A wire with six sharp bends

A hard-walled strip of width 1 has mitred corners. Its centre line comes from infinity, turns 75° left at A, runs 1.5, turns 120° right at B, runs 1.5, turns 30° left at C, runs 1.5, turns 120° left at D, runs 2.5, turns 75° right at E, runs 3, turns 60° left at F, and goes on for ever. Bound the eigenvalues λₙ of −∇² below the continuum's edge π².

Bounds are rounded outwards (lower ones down, upper ones up). Gaps and binding energies come from the printed numbers.

A 60° sector of radius 2 fits into the outer corner at D, out to the inner corner. The first zero of J₃ is below 6.381, so λ₁ ≤ (6.381/2)² ≤ 10.18, too high to show binding.

Let the two leads start 1/4 beyond the first and last inner corners. Cut each lead off. A hard wall at the cut raises the levels. A Robin wall with the coefficient κ = √(t − ε), where t is that lead's threshold, can only lower any level that lies below the energy ε. With ε at the edge, finite elements (Lehmann–Goerisch from below, Ritz from above) bracket the count:

lead kept, in widths | Robin levels ≥ | hard levels ≤ | count | time
0 | 7.610, 7.993, 9.433, 9.896 | 7.730, 8.092, 9.688, 10.97 | 3 | 0.5 s
1/2 | 7.664, 8.023, 9.508, 9.893 | 7.693, 8.051, 9.656, 10.50 | 3 | 0.5 s
3/2 | 7.677, 8.034, 9.560, 9.887 | 7.681, 8.039, 9.613, 10.12 | 3 | 0.6 s

Putting ε at each level gives the lower bounds below, and trial tails that decay at the rate κ give the upper ones. Binding is the edge minus the upper bound.

n | κ | lower | upper | binding/edge | gap/binding
1 | 1.479 | 7.67867 | 7.67914 | 22.2% | 0.021%
2 | 1.353 | 8.03624 | 8.03681 | 18.6% | 0.031%
3 | 0.5323 | 9.58599 | 9.58611 | 2.87% | 0.042%

So exactly three levels lie below the edge. By the same method, a lone bend has its lowest level in [9.8597, 9.8599] at 30°, [9.7195, 9.7199] at 60°, [9.5159, 9.5166] at 75° and [7.9131, 7.9186] at 120°. So by the upper bounds λ₁ binds 1.12 times as strongly as the sharpest bend alone. The table gives the trial probabilities (uncertified).

n | AB | BC | CD | DE | EF | both ends
1 | 30.6% | 31.5% | 19.3% | 15.3% | 0.1% | 3.2%
2 | 19.5% | 12.7% | 28.8% | 35.8% | 0.4% | 2.8%
3 | 0.1% | 0.1% | 1.6% | 19.7% | 59.7% | 18.8%